Zero-range trimers of two identical ³⁹K bosons and one ⁸⁷Rb atom

Two identical ³⁹K bosons and one ⁸⁷Rb atom are at rest in the continuum, with orbital angular momentum L = 0. Units are such that ħ²/2m = 1 and 13/29. The ³⁹K–⁸⁷Rb and ³⁹K–³⁹K pairs have zero-range s-wave forces, which act only while the third particle's wave number q is below Λ = 1. The scattering length is a₁ = −20, −200, −3000, ∞, 1000, 300 or 40 for the first, with a₂ = −300. Enclose the trimers' energies E = −B.

Bounds and ranges are rounded outwards (lower ends down, upper ends up), with λ and each entry of Schur's maximum rounded up. Percentage excesses come from the printed bounds.

Counting levels. Below the dimer threshold, the number of levels under −B equals the number of eigenvalues above 1 of the Skorniakov–Ter-Martirosian kernel K(q, q′) on 0 < q < Λ (Birman–Schwinger). With k = ħ²/2m, a pair ij and its spectator l have kinetic energy κp² + νq², where κ = kᵢ + kⱼ and ν = kₗ + kᵢkⱼ/κ, and d(q) is the pair's inverse scattering amplitude. Passing a particle k from a pair κ to a pair κ′ contributes w/(π sin φ) times the Legendre function Q₀(z) = artanh(1/z), where sin φ = k/√(κκ′) and w counts the exchanges:
³⁹K–⁸⁷Rb has κ = 42/29 and ν = 55/42, so d₁(q) = √(0.9042q² + (29/42)B) − 1/a₁;
³⁹K–³⁹K has κ = 2 and ν = 55/58, so d₂(q) = √((55/116)q² + (1/2)B) − 1/a₂;
w = 1 and sin φ ≈ 0.3095 give K₁₁ ≈ 1.028 Q₀[((42/29)q² + (42/29)q′² + B)/((26/29)qq′)]/√(d₁(q) d₁(q′));
w = √2 and sin φ ≈ 0.5876 give K₁₂ ≈ 0.7661 Q₀[(2q² + (42/29)q′² + B)/(2qq′)]/√(d₁(q) d₂(q′)).
K is symmetric, and its other blocks vanish. These decimals are rounded, and everything is calculated from the unrounded κ, ν and sin φ.

Scale invariance. At B = 1/a = 0 and without the cut-off, each block multiplies q^(is − 1/2) by 2w sinh(φs)/[s sin 2φ cosh(πs/2)], with q measured in units of √κ. At s = 0 these form the matrix [1.0692, 1.8681; 1.8681, 0], whose top eigenvalue is at most λ = 2.478. It falls to 1 at s₀ ∈ [1.02925, 1.02926], so when every a is infinite there is an Efimov tower, with energy ratios tending to exp(2π/s₀) ≈ 447.9. Since Q₀ is positive and falls as B grows, Schur's test rules out levels below −B if d(q) ≥ λq√(ν/κ) for all q < Λ. Take a₁ = ∞. The worst q is Λ, so B ≤ max of κ(λΛ√(ν/κ) + 1/a)² − νΛ², that is of 6.74 and 4.86.

Sharper tests. A trace of K² or K⁴ below 1 also excludes levels. For two-sided bounds, K is interpolated at n Gauss points on each of about 5 panels (more at shallower depths). Analyticity bounds the error in the Hilbert–Schmidt norm by a δ ∝ 3⁻ⁿ, and no eigenvalue moves by more. For the lowest level:
test | B ≥ | B ≤ | its excess over the best lower bound | time
Schur's test | – | 6.74 | 12287% | <0.01 s
tr K² < 1 | – | 0.0962 | 77% | 0.06 s
tr K⁴ < 1 | – | 0.0603 | 11% | 0.07 s
n = 7, δ ≈ 0.10 | 0.030 | 0.094 | 73% | 0.09 s
n = 10, δ ≈ 0.0039 | 0.0532 | 0.0556 | 2.2% | 0.09 s
n = 14, δ ≈ 4.8×10⁻⁵ | 0.054396 | 0.054425 | 0.027% | 0.1 s
n = 19, δ ≈ 2.0×10⁻⁷ | 0.05441020 | 0.05441044 | 0.00044% | 0.1 s
At that level K's largest eigenvalues in size are about 1.000, −0.567, 0.196, −0.116 and 0.039; all but the 1 are slack in the traces. The leading eigenvector is 64% ³⁹K–⁸⁷Rb and 36% ³⁹K–³⁹K. As the depth below threshold shrinks, the three highest eigenvalues rise (uncertified; the trace runs over all, unrounded):
depth | first | second | third | tr K²
5 | 0.0538 | 0.00029 | 2.1×10⁻⁶ | 0.003828
0.5 | 0.4224 | 0.0277 | 0.00209 | 0.2364
0.05 | 1.020 | 0.2056 | 0.0416 | 1.435
0.005 | 1.465 | 0.5035 | 0.1613 | 3.213
0.0005 | 1.739 | 0.8054 | 0.3367 | 5.031
5×10⁻⁶ | 1.977 | 1.220 | 0.6855 | 7.883
5×10⁻⁸ | 2.020 | 1.362 | 0.8854 | 9.196

The spectrum, with n = 19 (14 for the last column) and up to five levels. Depths are measured from the threshold.
a₁ | threshold B | depths of the levels | any other is shallower than
−20 | 0 | [0.03837, 0.03838] | 1×10⁻⁹
−200 | 0 | [0.05266, 0.05267]; [1.979×10⁻⁵, 1.980×10⁻⁵] | 1×10⁻⁹
−3000 | 0 | [0.05429, 0.05430]; [8.065×10⁻⁵, 8.066×10⁻⁵] | 1×10⁻⁹
∞ | 0 | [0.05441, 0.05442]; [8.622×10⁻⁵, 8.623×10⁻⁵] | 1×10⁻⁹
1000 | 1.448×10⁻⁶ | [0.05476, 0.05477]; [0.0001024, 0.0001025]; [5.971×10⁻⁸, 5.973×10⁻⁸] | 1×10⁻⁹
300 | 1.609×10⁻⁵ | [0.05557, 0.05558]; [0.0001350, 0.0001351] | 2×10⁻⁹
40 | 0.0009052 | [0.06270, 0.06271]; [0.0001633, 0.0001634] | 9×10⁻⁸
At a₁ = −20, −200 and −3000 the trimer is Borromean, as no pair binds.